Borromean windows of ABCD and its parts, in hollow wells

Particles move in the three-dimensional continuum at zero total momentum, with H = Σkᵢpᵢ² + gΣxᵢⱼ v(rᵢⱼ), p = −i∇ and v(r) = −r² exp(−r). Here k = ħ²/2m is 1 for A, 1/5 for B, 1 for C and 1 for D, and x is 1 for AB, 1.2 for AC, 1.7 for AD, 0 for BC, 1 for BD and 0 for CD. For ABC, ABD, ACD and ABCD, numbered as written, bound the critical g above which H has negative spectrum. Which can be bound while none of their parts is?

Bounds are rounded outwards (lower ones down, upper ones up), which can only narrow a proved window. The table's ratios come from the printed bounds, and are also rounded outwards.

Counting nodes at zero energy shows that p² + gv first binds at g₀ ∈ [0.21685, 0.21686]. So a pair binds at g₀(kᵢ + kⱼ)/x, which is in [0.2602, 0.2603] for AB, [0.3614, 0.3615] for AC, [0.2551, 0.2552] for AD and [0.2602, 0.2603] for BD.
If the kinetic energy T is at least Σaᵢⱼpᵢⱼ², with each pᵢⱼ conjugate to rᵢⱼ, then H ≥ 0 for g ≤ g₀ min(a/x). The naive shares (kᵢ + kⱼ)/(number of bodies − 1) drop each pair's overall motion, and Hall and Post's (kᵢ + kⱼ)(mᵢ + mⱼ)/Σm do not. Better still, take a simplex with squared edges Dᵢⱼ, put (Dⱼₗ − Dᵢₗ)/2Dᵢⱼ of each spectator's pₗ into pᵢⱼ, match T whenever pᵢ = −pⱼ and the rest vanish, and tune D until a is nearly proportional to x. Shares and their equations are exact rationals, used unrounded, and decimals of a/x are rounded down. In the other direction, a trial state has negative energy above g = ⟨T⟩/⟨−Σxv⟩.

ABC. For AB and AC, the naive a/x = (3/5, 5/6) gives 0.1301, and Hall and Post's (36/35, 10/21) gives only 0.1032. Edges D₁₂ = 27, D₁₃ = 158 and D₂₃ = 147 give p₁₂ = (p₁ − p₂)/2 − (11/54)p₃, p₁₃ = (p₁ − p₃)/2 + (30/79)p₂ and p₂₃ = (p₂ − p₃)/2 + (131/294)p₁. Matching needs
a₁₂ + 0.0145 a₁₃ + 0.0030 a₂₃ ≈ 1.2
0.4952 a₁₂ + a₁₃ + 0.8941 a₂₃ ≈ 2
0.0878 a₁₂ + 0.7740 a₁₃ + a₂₃ ≈ 1.2
so T ≈ 1.180 p₁₂² + 1.414 p₁₃² + 0.001984 p₂₃². Now a/x ≥ (1.179, 1.178), and nothing binds up to 0.2554. A Gaussian with ⟨r²⟩ ≈ (43.7, 108, 103) has ⟨T⟩ ≤ 0.09169 and ⟨Σxv⟩ ≤ −0.2356, so its energy is negative from g = 0.3892.

ABD. For AB, AD and BD, the naive a/x = (3/5, 10/17, 3/5) gives 0.1275, and Hall and Post's (36/35, 0.3361, 36/35) gives only 0.0728. Edges D₁₂ = 19, D₁₃ = 25 and D₂₃ = 19 give p₁₂ = (p₁ − p₂)/2 − (3/19)p₃, p₁₃ = (p₁ − p₃)/2 and p₂₃ = (p₂ − p₃)/2 + (3/19)p₁. Matching needs
a₁₂ + (1/4) a₁₃ + 0.1170 a₂₃ ≈ 1.2
0.4328 a₁₂ + a₁₃ + 0.4328 a₂₃ ≈ 2
0.1170 a₁₂ + (1/4) a₁₃ + a₂₃ ≈ 1.2
so T ≈ 0.7772 p₁₂² + 1.327 p₁₃² + 0.7772 p₂₃². Now a/x ≥ (0.7772, 0.7806, 0.7772), and nothing binds up to 0.1685. A Gaussian with ⟨r²⟩ ≈ (51.0, 65.1, 51.0) has ⟨T⟩ ≤ 0.1145 and ⟨Σxv⟩ ≤ −0.4650, so its energy is negative from g = 0.2463.

ACD. For AC and AD, the naive a/x = (5/6, 10/17) gives 0.1275, and Hall and Post's (10/9, 0.7843) gives 0.1700. Better, C's motion relative to AD has the kinetic coefficient 3/2, which its own pairs can share, and that holds them unbound up to g₀ × (3/2)/1.2 ≥ 0.2710. So AD's bound, 0.2551, applies to ACD too.

ABCD. For AB, AC, AD and BD, the naive a/x = (2/5, 5/9, 0.3921, 2/5) gives 0.0850, and Hall and Post's (9/10, 5/12, 5/17, 9/10) gives only 0.0637. Better, C's motion relative to ABD has the kinetic coefficient 8/7, which its own pairs can share, and that holds them unbound up to g₀ × (8/7)/1.2 ≥ 0.2065. So ABD's bound, 0.1685, applies to ABCD too.

Sums of correlated Gaussians (their number and time in brackets) give upper bounds. A cluster also has negative spectrum once any part of it does, which gives the better upper bound 0.2603 for ABC (from AB) and 0.2552 for ACD (from AD). The last column is the critical g relative to the g at which one of the cluster's pairs first binds, so it is at most 1.
cluster | critical g ≥ | ≤, small basis | ≤, large basis | ratio
ABC | 0.2554 | 0.2618 (8, 0.09 s) | 0.2623 (32, 0.9 s) | [0.981, 1.000]
ABD | 0.1685 | 0.2037 (8, 0.1 s) | 0.2017 (32, 1.0 s) | [0.660, 0.791]
ACD | 0.2551 | 0.2561 (8, 0.1 s) | 0.2562 (32, 0.7 s) | [0.999, 1.000]
ABCD | 0.1685 | 0.2030 (10, 0.2 s) | 0.2017 (48, 2.8 s) | [0.660, 0.791]
For ABC no window below the pair's 0.2602 is proved. ABD is bound with no bound part for 0.2017 < g ≤ 0.2551. ACD has exactly the critical g of AD, and so no window. ABCD has exactly the critical g of ABD, and so no window.